Which solvable potential comes closest to a Coulomb-plus-two-thirds-power potential for charmonium?

In the continuum in three dimensions, H = −0.625∇² + V(r), in GeV and GeV⁻¹, for two quarks of mass 1.6, with V(r) = −0.4/r + 0.4r^(2/3). With n radial nodes, bound the levels (n = 0, ℓ = 1), (n = 0, ℓ = 2), (n = 1, ℓ = 1) and (n = 2, ℓ = 0) by pointwise comparison with solvable potentials. Errors, in brackets, are relative to the kinetic energy.

Bounds are rounded outwards (lower ones down, upper ones up). Errors and the gap come from the printed numbers.

Let U be V plus the centrifugal term. If U − W ≥ c everywhere, min–max puts each level above c plus W's level, and U − W ≤ c puts it below. Each c is proved in interval arithmetic, for rounded parameters. Only some of the forms tried are listed. On each side the last is the best, leaving aside any that barely improves on a simpler one. Errors are measured from the middle of the node count's interval.

For n = 0, ℓ = 1, U = −0.4/r + 0.4r^(2/3) + 1.25/r², and a validated node count gives 1.0548 < E < 1.0549, with a kinetic energy near 0.356.
- The Coulomb form, W = 0.625[s(s − 1)/r² − b/r], has the level 0.625[−b²/(2n + 2s)²]. With s = 2 and b = 2.92: W = 1.25/r² − 1.825/r and U − W ≥ 1.3033, tightest at r ≈ 2.7. Adding 0.625[−(2.92/4)²] ≈ −0.3331 gives E ≥ 0.970 (24%).
- The Pöschl–Teller form, W = 0.625[α²s(s − 1)/sinh²(αr) − α²b(b + 1) sech²(αr)], has the level 0.625[−α²(b − s − 2n)²] if b > s + 2n. With α = 0.23, s = 1.71 and b = 5.33: W = 0.04014118125/sinh²(0.23r) − 1.11549238125 sech²(0.23r) and U − W ≥ 1.4777, tightest at r ≈ 1.7 and 4.0. Adding 0.625[−(0.23·3.62)²] ≈ −0.4333 gives E ≥ 1.044 (3.0%).
- From below, the search found no gain from moving s away from 2 in the Coulomb form.
- The oscillator form, W = 0.625[s(s − 1)/r² + b²r²], has the level 0.625[b(4n + 2s + 1)]. With s = 2 and b = 0.227: W = 1.25/r² + 0.032205625r² and U − W ≤ 0.4148, tightest at r ≈ 3.3. Adding 0.625[0.227·5] ≈ 0.7094 gives E ≤ 1.125 (20%).
- The trigonometric Rosen–Morse form, W = 0.625[s(s − 1)α²/sin²(αr) − bα cot(αr)], has the level 0.625[−b²/(2n + 2s)² + α²(n + s)²] inside a wall at π/α. With α = 0.31, s = 2.42 and b = 3.02: W = 0.206398775/sin²(0.31r) − 0.585125 cot(0.31r) and U − W ≤ 0.9568, tightest at r ≈ 1.8 and 4.0. Adding 0.625[0.7502² − (3.02/4.84)²] ≈ 0.1084 gives E ≤ 1.066 (3.1%).
- From above, the search found no gain from moving s away from 2 in the oscillator form.
The gap is 6.2%. This is how far the two best curves lie from U:
r | 1.2 | 2 | 3 | 4.3 | 5.8
probability inside r | 2% | 16% | 49% | 84% | 98%
Pöschl–Teller, below | 0.0296 | 0.0020 | 0.0044 | 0.0011 | 0.0396
trigonometric Rosen–Morse, above | 0.0329 | 0.0011 | 0.0040 | 0.0012 | 0.0501

For n = 0, ℓ = 2, U = −0.4/r + 0.4r^(2/3) + 3.75/r², and a validated node count gives 1.32832 < E < 1.32833, with a kinetic energy near 0.398.
- Coulomb, with s = 3 and b = 4.7: W = 3.75/r² − 2.9375/r and U − W ≥ 1.6416, tightest at r ≈ 3.9. Adding 0.625[−(4.7/6)²] ≈ −0.3835 gives E ≥ 1.258 (18%).
- Pöschl–Teller, with α = 0.16, s = 2.65 and b = 8.57: W = 0.06996/sinh²(0.16r) − 1.3122384 sech²(0.16r) and U − W ≥ 1.88433, tightest at r ≈ 2.7 and 5.2. Adding 0.625[−(0.16·5.92)²] ≈ −0.56074 gives E ≥ 1.3235 (1.2%).
- Oscillator, with s = 3 and b = 0.184: W = 3.75/r² + 0.02116r² and U − W ≤ 0.5736, tightest at r ≈ 4.4. Adding 0.625[0.184·7] ≈ 0.8050 gives E ≤ 1.379 (13%).
- Trigonometric Rosen–Morse, with α = 0.22, s = 3.7 and b = 5.11: W = 0.3021975/sin²(0.22r) − 0.702625 cot(0.22r) and U − W ≤ 1.21748, tightest at r ≈ 2.7 and 5.5. Adding 0.625[0.814² − (5.11/7.4)²] ≈ 0.11609 gives E ≤ 1.3336 (1.3%).

For n = 1, ℓ = 1, U = −0.4/r + 0.4r^(2/3) + 1.25/r², and a validated node count gives 1.4666 < E < 1.4667, with a kinetic energy near 0.435.
- Coulomb, with s = 2 and b = 4.69: W = 1.25/r² − 2.93125/r and U − W ≥ 1.64, tightest at r ≈ 3.9. Adding 0.625[−(4.69/6)²] ≈ −0.3819 gives E ≥ 1.258 (48%).
- Pöschl–Teller, with α = 0.17, s = 1.69 and b = 8.53: W = 0.02106268125/sinh²(0.17r) − 1.46831688125 sech²(0.17r) and U − W ≥ 1.8719, tightest at r ≈ 1.6 and 6.2. Adding 0.625[−(0.17·4.84)²] ≈ −0.4231 gives E ≥ 1.448 (4.3%).
- Oscillator, with s = 2 and b = 0.159: W = 1.25/r² + 0.015800625r² and U − W ≤ 0.6967, tightest at r ≈ 5.3. Adding 0.625[0.159·9] ≈ 0.8944 gives E ≤ 1.592 (29%).
- Trigonometric Rosen–Morse, with α = 0.24, s = 2.63 and b = 4.11: W = 0.1543284/sin²(0.24r) − 0.6165 cot(0.24r) and U − W ≤ 1.2139, tightest at r ≈ 1.7 and 6.3. Adding 0.625[0.8712² − (4.11/7.26)²] ≈ 0.2741 gives E ≤ 1.488 (4.9%).

For n = 2, ℓ = 0, U = −0.4/r + 0.4r^(2/3), and a validated node count gives 1.5966 < E < 1.5967, with a kinetic energy near 0.475.
- Pöschl–Teller, with α = 0.21, s = 0.71 and b = 7.62: W = −0.00567511875/sinh²(0.21r) − 1.810426275 sech²(0.21r) and U − W ≥ 1.7495, tightest at r ≈ 0.55 and 6.6. Adding 0.625[−(0.21·2.91)²] ≈ −0.2334 gives E ≥ 1.516 (17%).
- Oscillator, with s = 1 and b = 0.141: W = 0.012425625r² and U − W ≤ 0.8079, tightest at r ≈ 6.2. Adding 0.625[0.141·11] ≈ 0.9694 gives E ≤ 1.778 (38%).
- Trigonometric Rosen–Morse, with α = 0.26, s = 1.61 and b = 3.05: W = 0.041493725/sin²(0.26r) − 0.495625 cot(0.26r) and U − W ≤ 1.2371, tightest at r ≈ 0.94 and 7.1. Adding 0.625[0.9386² − (3.05/7.22)²] ≈ 0.4391 gives E ≤ 1.677 (17%).

By these comparisons, the step from (n = 0, ℓ = 2) up to (n = 1, ℓ = 1) is between 0.114 and 0.165, which proves their order.